Casimir inequalities for a spin-(½, 1, ½) Heisenberg strip with three sites, one square and four hexagons per cell

Each cell n ∈ ℤ has spins aₙ, bₙ and cₙ of lengths ½, 1 and ½ (ħ = 1), and

H = Σₙ [aₙ·bₙ + bₙ·cₙ₊₁ + aₙ·cₙ + bₙ·bₙ₊₁ + cₙ·aₙ₊₂].

Bound the ground-state energy per cell, e, in exact rationals by adding angular momenta.

Bounds and percentage ranges are rounded outwards (lower ends down, upper ends up), but a fraction's decimal after ≈ is rounded to the nearest. The gap and percentages come from the printed bounds.

Averaged over n, let x = ⟨aₙ·bₙ + bₙ·cₙ₊₁⟩/2, y = ⟨aₙ·cₙ⟩, z = ⟨bₙ·bₙ₊₁⟩ and u = ⟨cₙ·aₙ₊₂⟩, so that e = 2x + y + z + u. A block here is two groups of spins, with one coupling inside each and one between them. The pairs in a group of total length A add up to [A(A + 1) − Σs(s + 1)]/2, and groups of lengths A ≥ B have a scalar product in [−B(A + 1), AB]. A block's lowest level, averaged over its images under the lattice's symmetries, is a linear inequality on the means, and a linear program combines these.

Single bonds give x ≥ −1, y ≥ −3/4, z ≥ −2 and u ≥ −3/4, so e ≥ −2 − 3/4 − 2 − 3/4 = −11/2 = −5.5.

Blocks of three spins:
- a₁·(b₁ + c₁) ≥ −½×(3/2 + 1), so x + y ≥ −5/4 (the last optimum had −7/4).
- a₃·(c₁ + b₃) ≥ −½×(3/2 + 1), so x + u ≥ −5/4 (was −7/4).
- b₂·(b₁ + b₃) ≥ −1×(2 + 1), so z ≥ −3/2 (was −2).
Then e = (x + y) + (x + u) + z ≥ −5/4 − 5/4 − 3/2 = −4. An optimal point is x = −3/4, y = −1/2, z = −3/2, u = −1/2.

Blocks of four spins:
- a₃·(c₁ + b₃ + c₃) ≥ −½×(2 + 1), so x + y + u ≥ −3/2 (was −7/4).
- b₁·(a₁ + b₂ + c₂) ≥ −1×(2 + 1), so 2x + z ≥ −3.
- b₂·(b₁ + a₂ + b₃) ≥ −1×(5/2 + 1), so x + 2z ≥ −7/2 (was −15/4).
Then e = (x + y + u) + (1/3)(2x + z) + (1/3)(x + 2z) ≥ −3/2 − 1 − 7/6 = −11/3 ≈ −3.6667. An optimal point is x = −5/6, y = −5/12, z = −4/3, u = −1/4.

Blocks of five spins:
- b₂·(b₁ + a₂ + b₃ + c₃) ≥ −1×(3 + 1), so x + z ≥ −2 (was −13/6).
Then e = (x + y + u) + (x + z) ≥ −3/2 − 2 = −7/2 = −3.5. An optimal point is x = −1/2, y = −1/4, z = −3/2, u = −3/4. Such blocks of six gain nothing in x, y, z and u alone.

All two-group blocks of up to six among nine consecutive spins (ordered a₁, b₁, c₁, a₂, …), with 17 unknowns, stay at −7/2.

From above, take products of blocks in which two groups at full length are coupled to their least total spin. The projection theorem gives the moments, and a bond between blocks has their product. Periods of 1, 2 and 3 cells were searched.
- Single spins, repeated every two cells: point a₁, b₂, c₂ up and b₁, c₁, a₂ down. Then x = −1/2, y = −1/4, z = −1 and u = −1/4, so e ≤ −5/2 = −2.5.
- Pairs: nothing lower was found.
- Up to five spins: nothing lower was found.

Numerically, locally translation-invariant density matrices on 9 spins certify e ≥ −3.343 (0.7 s for the best cluster tried), and a matrix-product state of bond dimension 32 certifies e ≤ −3.193 (2 s). The gap between the rational bounds −7/2 and −5/2 is 1.00, about 31% of |e| ≈ 3.193. By the numerical bounds, the rational lower bound's own error is 15 to 31% of that gap.

The matrix-product state has x = −0.656, y = −0.371, z = −1.192 and u = −0.319 (uncertified). Its excess over −7/2, which includes its own error, is the sum of each inequality's slack times its multiplier:

inequality | slack | multiplier | product
x + y + u ≥ −3/2 | 0.154 | 1 | 0.154
x + z ≥ −2 | 0.152 | 1 | 0.152

These products, from the rounded means, add up to 0.306.

With coupling J on the u bonds, e = 2x + y + z + Ju. The inequalities above give:

J | optimal x, y, z, u | e ≥
0 to 1 | −1/2, −3/4, −3/2, −1/4 | −13/4 − (1/4)J
1 to 4 | −1/2, −1/4, −3/2, −3/4 | −11/4 − (3/4)J